Shooting with a truncated series for a Coulomb-plus-linear potential in four dimensions

(a) A particle in four dimensions has H = −∇² + V with V = r/2 − 16/r (ħ²/2m = 1). E₀ is its lowest energy. Enclose E₀ with a few terms of a Taylor series.
(b) E₀ is its lowest energy with angular momentum ℓ = 2. The rest is as in (a).
(c) E₀ is its lowest energy with angular momentum ℓ = 3. The rest is as in (a).

(a) The ground state has no node, so work among radial states. Here ∇²ψ = ψ″ + 3ψ′/r, with weight r³.

Solve (H − E)Pφ = 0 by a series P = Σcₙrⁿ with c₀ = 1, and cut it off, leaving (H − E)Pφ = Rφ. If P > 0 and R ≥ 0, Barta's inequality gives E₀ ≥ E. If R ≤ 0 up to a first zero of P, then Pφ cut off there is a trial state, and E₀ ≤ E.

With E = −283/10 and φ = e^(−11r/2), n(n + 2)cₙ = (11n − 21/2)cₙ₋₁ − (39/20)cₙ₋₂ + (1/2)cₙ₋₃. So c₁ = (1/2)/3 = 1/6, c₂ = (23/12 − 39/20)/8 = −1/240 and c₃ = (−3/32 − 13/40 + 1/2)/15 = 13/2400. Stopping there,
  P = 13r³/2400 − r²/240 + r/6 + 1 = (13/2400)r(r − 5/13)² + 69r/416 + 1 > 0
  R = 13r⁴/4800 − 607r³/48000 + 131r²/480 = (13/4800)r²(r − 10)² + 1993r³/48000 + r²/480 ≥ 0
so E₀ ≥ −283/10 = −28.3.

With E = −113/4 and φ = e^(−11r/2), n(n + 2)cₙ = (11n − 21/2)cₙ₋₁ − 2cₙ₋₂ + (1/2)cₙ₋₃. So c₁ = (1/2)/3 = 1/6, c₂ = (23/12 − 2)/8 = −1/96 and c₃ = (−15/64 − 1/3 + 1/2)/15 = −13/2880. Stopping there,
  P(9) = 1 + 3/2 − 27/32 − 1053/320 < 0
  −R = 13r⁴/5760 − 11r³/2880 + 271r²/5760 = (13/5760)r²(r − 11/13)² + 189r²/4160 ≥ 0 up to r = 9
so E₀ ≤ −113/4 = −28.25.

So −28.300 ≤ E₀ ≤ −28.250, a gap of 0.17% of the kinetic energy (28.6). Numerically (uncertified) E₀ ≈ −28.2573. On the same scale the lower bound misses it by 0.15%, and the upper by 0.026%.

(b) Writing ψ = r²Yf(r), with Y a spherical harmonic, makes f a radial function in 8 dimensions, with ∇²f = f″ + 7f′/r and weight r⁷.

With E = −9/2 and φ = e^(−3r), n(n + 6)cₙ = (6n − 1)cₙ₋₁ − (9/2)cₙ₋₂ + (1/2)cₙ₋₃. So c₁ = 5/7 and c₂ = (55/7 − 9/2)/16 = 47/224. Stopping there,
  P = 47r²/224 + 5r/7 + 1 > 0
  R = 47r³/448 − 263r²/448 + 191r/224 = (47/448)r(r − 263/94)² + 2647r/84224 ≥ 0
so E₀ ≥ −9/2 = −4.5.

With E = −17/4 and φ = e^(−5r/2), n(n + 6)cₙ = (5n − 7/2)cₙ₋₁ − 2cₙ₋₂ + (1/2)cₙ₋₃. So c₁ = (3/2)/7 = 3/14, c₂ = (39/28 − 2)/16 = −17/448 and c₃ = (−391/896 − 3/7 + 1/2)/27 = −109/8064. Stopping there,
  P(6) = 1 + 9/7 − 153/112 − 327/112 < 0
  −R = 109r⁴/16128 − 65r³/8064 + 215r²/5376 = (109/16128)r²(r − 65/109)² + 295r²/7848 ≥ 0 up to r = 6
so E₀ ≤ −17/4 = −4.25.

So −4.500 ≤ E₀ ≤ −4.250, a gap of 4.2% of the kinetic energy (6.00). Numerically (uncertified) E₀ ≈ −4.3844. On the same scale the lower bound misses it by 1.9%, and the upper by 2.2%.

(c) Writing ψ = r³Yf(r), with Y a spherical harmonic, makes f a radial function in 10 dimensions, with ∇²f = f″ + 9f′/r and weight r⁹.

With E = −2 and φ = e^(−5r/2), n(n + 8)cₙ = (5n + 3/2)cₙ₋₁ − (17/4)cₙ₋₂ + (1/2)cₙ₋₃. So c₁ = (13/2)/9 = 13/18 and c₂ = (299/36 − 17/4)/20 = 73/360. Stopping there,
  P = 73r²/360 + 13r/18 + 1 > 0
  R = 73r³/720 − 721r²/1440 + 559r/720 = (73/720)r(r − 5/2)² + r²/160 + 137r/960 ≥ 0
so E₀ ≥ −2.

With E = −8/5 and φ = e^(−2r), n(n + 8)cₙ = (4n − 2)cₙ₋₁ − (12/5)cₙ₋₂ + (1/2)cₙ₋₃. So c₁ = 2/9 and c₂ = (4/3 − 12/5)/20 = −4/75. Stopping there,
  P(9) = 1 + 2 − 108/25 < 0
  −R = 2r³/75 − 269r²/1125 + 17r/30 = (2/75)r(r − 9/2)² + r²/1125 + 2r/75 ≥ 0 up to r = 9
so E₀ ≤ −8/5 = −1.6.

So −2.00 ≤ E₀ ≤ −1.60, a gap of 9.4% of the kinetic energy (4.27). Numerically (uncertified) E₀ ≈ −1.875. On the same scale the lower bound misses it by 2.9%, and the upper by 6.4%.